The ground-state spin of Cr₆Ni₃Cu₂ as an 11-site fragment of the triangular lattice

Sites 1, 2, 3, 4, 7, 8 are Cr³⁺ (s = 3/2); sites 5, 6 are Cu²⁺ (s = 1/2); sites 9, 10, 11 are Ni²⁺ (s = 1). H = Σ J Sᵢ·Sⱼ over 17 bonds (model values, cm⁻¹):
J = 60 on 5–6, 5–9, 5–10, 6–10, 6–11
J = 20 on 4–5, 6–7, 9–10, 10–11
J = 12 on 4–9, 7–11
J = 10 on 1–3, 1–4, 2–7, 2–8, 3–4, 7–8
Without diagonalizing, which total spin from 0 to 13 has the least energy E(S)? M is the total Sᶻ.

Bounds are rounded outwards (lower ones down, upper ones up) unless marked “about”. Differences and the percentage come from the printed bounds.

Lieb–Mattis fails on the loop 1–3–4–1, with its 3 antiferromagnetic bonds. A best collinear state turns 4, 7, 10 down and frustrates 1–3, 2–8, 5–6, 5–9, 6–11, for an energy −376 + 2×120 = −136 and |M| = 5. Others tie with it at |M| = 1, 2 and 4. A matrix-product state certifies E(0) ≤ −288.18. Any sector with a lower bound above that is out.

Split H − 46M into solvable pieces, whose minima add up to a lower bound. S(A) sums the spins on the sites A, and a ⊗ b → c gives the sizes of two spins and of their sum. M′ is a piece's own M:
  8 S₅·S₉ − 11M′ is least at 1/2 ⊗ 1 → 1/2: 8×(−1) − 11×(1/2) = −13.5; likewise S₆·S₁₁
  12 S₅·S(6,9,10) is least at 1/2 ⊗ 5/2 → 2: 12×(−1.75) = −21; likewise S₆·S(5,10,11)
  8 S₅·S(4,6,9,10) is least at 1/2 ⊗ 4 → 7/2: 8×(−2.5) = −20; likewise S₆·S(5,7,10,11)
  5 S(1,3,4)² − 34M′ is least at spin 5/2: 5×8.75 − 34×(5/2) = −41.25; likewise S(2,7,8)²
  6 S(4,5,9)² − 12M′ is least at spin 0: 6×0 − 12×0 = 0; likewise S(6,7,11)²
  10 S(5,6,10)² is least at spin 0: 10×0 = 0
  10 S(5,9,10)² − 23M′ is least at spin 1/2: 10×0.75 − 23×(1/2) = −4; likewise S(6,10,11)²
Bonds in several pieces get their full J: 12 + 8 = 20 on 4–5; 20 + 2×12 + 2×8 = 60 on 5–6, 5–9; 2×20 + 12 + 8 = 60 on 5–10 (and bonds equivalent by symmetry). The pieces' fields total 34 on 1, 2, 3, 8; 34 + 12 = 46 on 4, 7; 23 + 12 + 11 = 46 on 5, 6, 9, 11; 2×23 = 46 on 10. The field missing on single spins costs at most 4×12×(3/2) = 72. Subtract the squares' s(s+1) terms, 320.5. The sum is −2×13.5 − 2×21 − 2×20 − 2×41.25 − 2×4 − 72 − 320.5 = −592, so at M = S, E(S) ≥ −592 + 46S. That reaches −288.18 at S ≈ 6.60, and excludes S ≥ 7.

A moment bound minimizes ⟨H⟩ requiring only ⟨O†O⟩ ≥ 0 for spin polynomials O of a given degree (at degree 3, scalars and vectors on connected sites), and that S² acts as S(S+1) in the moments used. Optimality adds two facts about a sector's lowest state: ⟨[H, Sᵢ·Sⱼ×Sₖ]⟩ = 0, and ⟨[O, [H, O]]⟩ ≥ 0 for O = Σ c Sᵢ·Sⱼ. Certified bounds on E(S) (costs are for S = 0), with a dash where one wasn't run:
S | multiplets | degree 1 (21 moments, <0.1 s) ≥ | degree 2 (404, 0.4 s) ≥ | + optimality (404, 0.6 s) ≥ | + degree 3 (1310, 3 s) ≥ | trial ≤
0 | 2482 | −387.85 | −298.02 | −296.16 | −290.25 | −288.18
1 | 6820 | −388.79 | −295.57 | −293.45 | −287.38 | −284.08
2 | 9525 | −384.15 | −288.75 | −286.24 | – | –
3 | 10,200 | −375.14 | −277.52 | – | – | –
4 | 9123 | −361.76 | −261.87 | – | – | –
5 | 7017 | −343.89 | −241.15 | – | – | –
6 | 4686 | −318.04 | −213.30 | – | – | –
The spins not listed are already excluded.

Degree 1 removes none; degree 2 removes S = 3 to 6; optimality removes S = 2; degree 3 removes S = 1. E(0) is enclosed to 2.07 cm⁻¹ (0.72% of 288.18). So the ground state has S = 0, and not the collinear 1, 2, 4 or 5. The lowest level of another spin lies between −287.38 + 288.18 = 0.8 and −284.08 + 290.25 = 6.17 cm⁻¹ higher. In H − hM, no higher spin crosses before h = 0.8 cm⁻¹, about 0.86 T at g = 2 (0.9337 cm⁻¹ per tesla).

Uncertified, symmetrized ⟨Sᵢ·Sⱼ⟩ at S = 0 in the last relaxation (trial state in brackets), for one bond of each symmetry class: −2.24 (−2.75) on 1–3, −1.56 (−1.22) on 1–4, −0.05 (−0.06) on 4–5, −1.32 (−1.77) on 4–9, −0.19 (−0.22) on 5–6, −0.53 (−0.31) on 5–9, −0.41 (−0.49) on 5–10, −0.64 (−0.77) on 9–10.